A Delsarte–Yudin test of an eigenspace embedding of the Hoffman–Singleton graph as a ground state of −ln r on S²⁰

N = 50 classical particles lie on the unit sphere in ℝ²¹, and r is the chord between two. The energy E sums −ln r over all 1225 pairs, and E₀ is its minimum. The candidate is the vertices of the Hoffman–Singleton graph, which is distance-regular with intersection array {7, 6; 1, 1}, projected on the eigenspace −3 of its adjacency matrix and normalized.

Bounds are rounded outwards (lower ones down, upper ones up). Unlike other decimals, differences from a bound (also as percentages) use its printed value.

A vertex has 7, 42 others at graph distances 1, 2. The eigenvalue equation for the inner products t_i at distance i reads 7t₁ = −3, 1 + 6t₂ = −3t₁, so they are −3/7, 1/21. Their squares sum to 50/21 over all vertices, which confirms the dimension 50/(50/21) = 21.

With t = x·y = 1 − r²/2, a pair has f(t) = −½ ln(2 − 2t). The zonal polynomials of S²⁰ are P₁ = t, P₂ = (21t² − 1)/20, P₃ = (23t³ − 3t)/20, P₄ = (575t⁴ − 138t² + 3)/440, … Decimals are calculated from unrounded values, and then rounded.
t | partners n | f | P₂ | P₃ | P₄
−3/7 | 7 | −0.524911 | 1/7 | −9/343 | −177/26411
1/21 | 42 | −0.322179 | −1/21 | −65/9261 | 1189/194481
So E/N = ½ Σ n f = −8.6029. The candidate's structure factors S_k = 1 + Σ n P_k are S₁ = 0, S₂ = 0, S₃ = 230/441, S₄ = 123250/101871, so it's a 2-design. Any configuration's S_k are sums of squares, and for h = Σ c_k P_k,
2E/N = 50c₀ − h(1) + Σ n (f − h) + Σ_(k≥1) c_k S_k.
A bound needs h ≤ f and c₁, c₂, … ≥ 0.

Interpolating f at its own −3/7, −3/7, 1/21, 1/21 gives Newton coefficients −0.524911, 0.35, 0.159051, 0.103738, and h = −0.335032 + 0.51468 P₁ + 0.231456 P₂ + 0.0902066 P₃. It proves E₀/N ≥ −8.6265, and misses the candidate by (c₃S₃)/2 ≈ 0.024.

In an ideal 3-design, the 49 partners would have Σt = −1, Σt² = 29/21, Σt³ = −1. Gauss quadrature puts them at the roots of 147t² + 105t − 2, that is at −0.7329, 0.0186, with weights 2.54, 46.46. Let h touch f nearby. The divided differences of f at −2/3, −2/3, 0, 0 are
order 0: −0.601986, −0.601986, −0.346574, −0.346574
order 1: 0.3, 0.383119, 0.5
order 2: 0.124679, 0.175321
order 3: 0.0759635
Newton's products expand as
t + 2/3 = 2/3 + P₁
(t + 2/3)² = 31/63 + (4/3) P₁ + (20/21) P₂
(t + 2/3)²t = 4/63 + (119/207) P₁ + (80/63) P₂ + (20/23) P₃
So h = −0.335813 + 0.509908 P₁ + 0.215203 P₂ + 0.0660552 P₃. The slack f − h = (t + 2/3)²t² f⁽⁴⁾(ξ)/24 is nonnegative, like every derivative of f. Hence E₀/N ≥ (50c₀ − h(1))/2 ≈ (50 × (−0.335813) − 0.455353)/2, and
−8.6231 ≤ E₀/N ≤ −8.6029.

These bounds differ by 0.0202, which is 4.7% of the 0.426 saved over random positions. Of the slack, 7.4% comes from t = −3/7, 6.8% from t = 1/21 and 85.8% from S₃. The candidate is not a ground state: numerical descent reaches a verified E/N ≤ −8.6164, which is below the candidate's E/N by 0.0135, or 67% of the gap. So −8.6231 ≤ E₀/N ≤ −8.6164.

Lower degrees give −8.74 (degree 1, contacts at −0.02) and −8.635 (degree 2, contacts at −1, 0.008).